Quantum Max Cut on a graph with 14 vertices and 23 edges

On 14 qubits, hᵢⱼ = (1 − SWAPᵢⱼ)/2 projects on a singlet. Bound the top eigenvalue λ of Σ hᵢⱼ over the 23 edges 1–2, 1–13, 2–3, 2–8, 3–4, 3–10, 4–5, 5–6, 5–9, 5–14, 6–7, 6–12, 7–8, 8–9, 8–14, 9–10, 9–13, 9–14, 10–11, 10–14, 11–12, 12–13, 13–14.

Bounds are rounded outwards (lower ones down, upper ones up). Percentages come from the printed bounds, and the share of λ that the matching achieves is rounded down.

Any state's score bounds λ from below. A maximum cut, {1,3,5,7,9,11,12,14} | {2,4,6,8,10,13}, misses 2–8, 5–9, 5–14, 9–14, 11–12, and scores 18/2 as a product state. Singlets on the matching 1–2, 3–4, 5–14, 6–12, 7–8, 9–13, 10–11 leave 1/4 on the other edges, and score 7 + 16/4 = 11.

From above, a star of d edges has Σh ≤ (d+1)/2, so the positive parts of 2⟨h⟩ − 1 form a fractional matching. Its dual, yᵢ + yⱼ ≥ 1 with y = 1/2 on every vertex, gives λ ≤ (23 + 7)/2 = 15.

Squares of Hermitian operators are nonnegative, and expand by h² = h and {hᵢⱼ, hᵢₖ} = (hᵢⱼ + hᵢₖ − hⱼₖ)/2. Images are under the 8 symmetries generated by (9 14) and (1 11 4 7)(2 12 3 6)(5 8 13 10).
  (3 − 2(h₁,₂ + h₁,₁₃))² = 9 − 6(h₁,₂ + h₁,₁₃) − 2h₂,₁₃, weight 12, 4 images
  (5 − 3h₁,₂ − 2(h₂,₃ + h₂,₈))² = 25 − 15h₁,₂ − 11(h₂,₃ + h₂,₈) − 3(h₁,₃ + h₁,₈) − 2h₃,₈, weight 11, 4 images
  (5 − 2(h₅,₉ + h₈,₉ + h₉,₁₀ + h₉,₁₃) − 3h₉,₁₄)² = 25 − 7(h₅,₉ + h₈,₉ + h₉,₁₀ + h₉,₁₃) − 9h₉,₁₄ − 2(h₅,₈ + h₅,₁₀ + h₅,₁₃ + h₈,₁₀ + h₈,₁₃ + h₁₀,₁₃) − 3(h₅,₁₄ + h₈,₁₄ + h₁₀,₁₄ + h₁₃,₁₄), weight 7, 2 images
  (7 − 3(h₁,₁₃ + h₉,₁₃ + h₁₃,₁₄) − 2h₁₂,₁₃)² = 49 − 21(h₁,₁₃ + h₉,₁₃ + h₁₃,₁₄) − 15h₁₂,₁₃ − 4.5(h₁,₉ + h₁,₁₄ + h₉,₁₄) − 3(h₁,₁₂ + h₉,₁₂ + h₁₂,₁₄), weight 8, 4 images
The weighted sum is ≥ 0, with constant 4×12×9 + 4×11×25 + 2×7×25 + 4×8×49 = 3450. Dropping non-edges, each coefficient of −h should reach 240:
  1–2, 3–4, 6–7, 11–12: 12×6 + 11×15 = 237, short by 3 each
  1–13, 4–5, 7–8, 10–11: 12×6 + 8×21 = 240
  2–3, 6–12: 2×11×11 = 242
  2–8, 3–10, 5–6, 12–13: 11×11 + 8×15 = 241
  8 edges like 5–9: 7×7 + 7×3 + 8×21 = 238, short by 2 each
  9–14: 2×7×9 + 4×8×4.5 = 270
Since h ≤ 1, λ ≤ (3450 + 28)/240 < 14.4917.

Diagonalization certifies 12.5055 ≤ λ ≤ 12.5056. Measured from the lower end, the stars are 20% off and these squares 16%. At level k of a hierarchy, a semidefinite program finds the best sum of squares of degree-k polynomials in Paulis or swaps:
  Pauli level 1 (22 moments): λ ≤ 17.7959, 42% off
  swap level 1 (607 moments, 0.3 s): λ ≤ 13.2666, 6.1% off
  Pauli level 2 (607 moments, 0.9 s): λ ≤ 12.8692, 2.9% off

Uncertified ⟨h⟩ at swap level 1 (in brackets, one of several top eigenstates, symmetrized), for one edge of each symmetry class: 0.72 (0.70) on 1–2, 0.62 (0.56) on 1–13, 0.62 (0.64) on 2–3, 0.50 (0.40) on 2–8, 0.58 (0.57) on 5–9, 0.01 (0.00) on 9–14.

Total spin 7 scores 0. For each lower total spin S, the top eigenvalue, and its bound from swap level 1 with ⟨hS²⟩ = S(S+1)⟨h⟩ imposed:
  S = 6, irrep [13,1], dimension 14 − 1 = 13: 3.5; bound 3.519
  S = 5, irrep [12,2], dimension 91 − 14 = 77: 6.077; bound 6.441
  S = 4, irrep [11,3], dimension 364 − 91 = 273: 8.182; bound 8.966
  S = 3, irrep [10,4], dimension 1001 − 364 = 637: 10.302; bound 10.902
  S = 2, irrep [9,5], dimension 2002 − 1001 = 1001: 11.436; bound 12.260
  S = 1, irrep [8,6], dimension 3003 − 2002 = 1001: 12.382; bound 13.087
  S = 0, irrep [7,7], dimension 3432 − 3003 = 429: 12.506; bound 13.233
Only S = 0 and 1 have bounds reaching λ.

By the printed squares alone, the matching achieves 11/14.4917 ≥ 75.9% of λ.